Building the Kantorovich potential of four electrons on 9 sites of a kagome lattice

A finite lattice model has four electrons, at most two per site. Along two unit vectors at 60°, the sites are A (2,0), B (1,1), C (2,1), D (3,1), E (0,2), F (2,2), G (2,3), H (3,3), J (2,4):

    A
   B C D
  E   F
       G H
        J

The softened Coulomb pair energy 200/√(r² + 1) is rounded to w = 141, 100, 89, 71, 63, 55, 53, 49 at squared distances r² = 1, 3, 4, 7, 9, 12, 13, 16. A pair on one site has w = 200. The mean occupations are ρ = A 0.3, B 0.3, C 0.3, D 0.3, E 0.4, F 0.4, G 0.6, H 0.6, J 0.8. A plan is a mixture of configurations (lists of occupied sites) with these means, and V is the least mean repulsion of any plan. No quantum state with these occupations has less.

The pair energies are
    A   B   C   D   E   F   G   H   J
A 200 141 141 100  89  89  63  53  49
B     200 141  89 141 100  71  55  53
C         200 141 100 141  89  71  63
D             200  71 141 100  89  71
E                 200  89  71  53  55
F                     200 141 100  89
G                         200 141 141
H                             200 141
J                                 200

Given any potential u on the sites, call a configuration's repulsion minus its sum of u its net energy. If c is the lowest of the 414 net energies, averaging gives V ≥ c + Σ u_i ρ_i. Start from the Hartree potential Σ_j w_ij ρ_j, rounded: u = A 355, B 386, C 430, D 414, E 354, F 473, G 499, H 459, J 458. The lowest is BFHJ, with c = 538 − 386 − 473 − 459 − 458 = −1238, so V ≥ −1238 + 1747.5 = 509.5.

If every lowest configuration has at most k electrons in a set S, but ρ(S) > k, raising u on S by δ gains δ(ρ(S) − k), until a fuller configuration ties. Each step scans many sets for an S with a large gain. It lists the configurations that are lowest, then one that ties with them soonest and its present net energy.
1. S = AE has ρ = 0.7 but gets none from BFHJ. AFHJ has 1 there, at 521 − 355 − 473 − 459 − 458 = −1224, so δ = 14. Now u = (369, 386, 430, 414, 368, 473, 499, 459, 458), c = −1238, V ≥ 519.3.
2. S = DGH has ρ = 1.5 but gets 1 from AFHJ, BFHJ. BDGJ has 2 there, at 525 − 386 − 414 − 499 − 458 = −1232, so δ = 6. Now u = (369, 386, 430, 420, 368, 473, 505, 465, 458), c = −1244, V ≥ 522.3.
3. S = CEJ has ρ = 1.5 but gets 1 from AFHJ, BDGJ, BFHJ. CEGH has 2 there, at 525 − 430 − 368 − 505 − 465 = −1243, so δ = 1. Now u = (369, 386, 431, 420, 369, 473, 505, 465, 459), c = −1245, V ≥ 522.8.
4. S = DEF has ρ = 1.1 but gets 1 from AFHJ, BDGJ, BFHJ, CEGH, CEGJ. DEGJ has 2 there, at 509 − 420 − 369 − 505 − 459 = −1244, so δ = 1. Now u = (369, 386, 431, 421, 370, 474, 505, 465, 459), c = −1246, V ≥ 522.9.

The lowest configurations can now be mixed into ρ, and such a plan attains the bound:
probability | configuration | repulsion | sum of u
0.3 | AFHJ | 89 + 53 + 49 + 100 + 89 + 141 = 521 | 1767
0.2 | BDGJ | 89 + 71 + 53 + 100 + 71 + 141 = 525 | 1771
0.2 | CEGH | 100 + 89 + 71 + 71 + 53 + 141 = 525 | 1771
0.1 | BFHJ | 100 + 55 + 53 + 100 + 89 + 141 = 538 | 1784
0.1 | CEGJ | 100 + 89 + 63 + 71 + 55 + 141 = 519 | 1765
0.1 | DEGJ | 71 + 100 + 71 + 71 + 55 + 141 = 509 | 1755
Hence V = 0.3·521 + 0.2·525 + 0.2·525 + 0.1·538 + 0.1·519 + 0.1·509 = 522.9, which is 350.57 below the mean field, ½Σ_ij w_ij ρ_i ρ_j = 873.47. Relative to that 350.57, the gap was 3.8% initially, 1.0% after step 1, 0.17% after step 2 and 0.029% after step 3.

Since c doesn't depend on ρ, the same u is a tangent bound for every other density:
charge moved | tangent bound | exact | an optimal plan
0.1 from C to B | 522.9 − 0.1·45 = 518.4 | 519.1 | 0.2 AFHJ + 0.2 BDGJ + 0.2 BFHJ + 0.1 AEGH + 0.1 CEGH + 0.1 CEGJ + 0.1 DEGJ
0.2 from D to A | 522.9 − 0.2·52 = 512.5 | 516.2 | 0.3 AFHJ + 0.2 AEGH + 0.2 CEGJ + 0.1 BCGJ + 0.1 BDGJ + 0.1 BFHJ
0.3 from B to J | 522.9 + 0.3·73 = 544.8 | 559.9 | 0.3 CGHJ + 0.3 DEGJ + 0.2 AFHJ + 0.1 AFJJ + 0.1 EFHJ
0.4 from H to J | 522.9 − 0.4·6 = 520.5 | 530.5 | 0.3 CEGJ + 0.2 AFJJ + 0.2 BDGJ + 0.1 AFHJ + 0.1 BFHJ + 0.1 DEGJ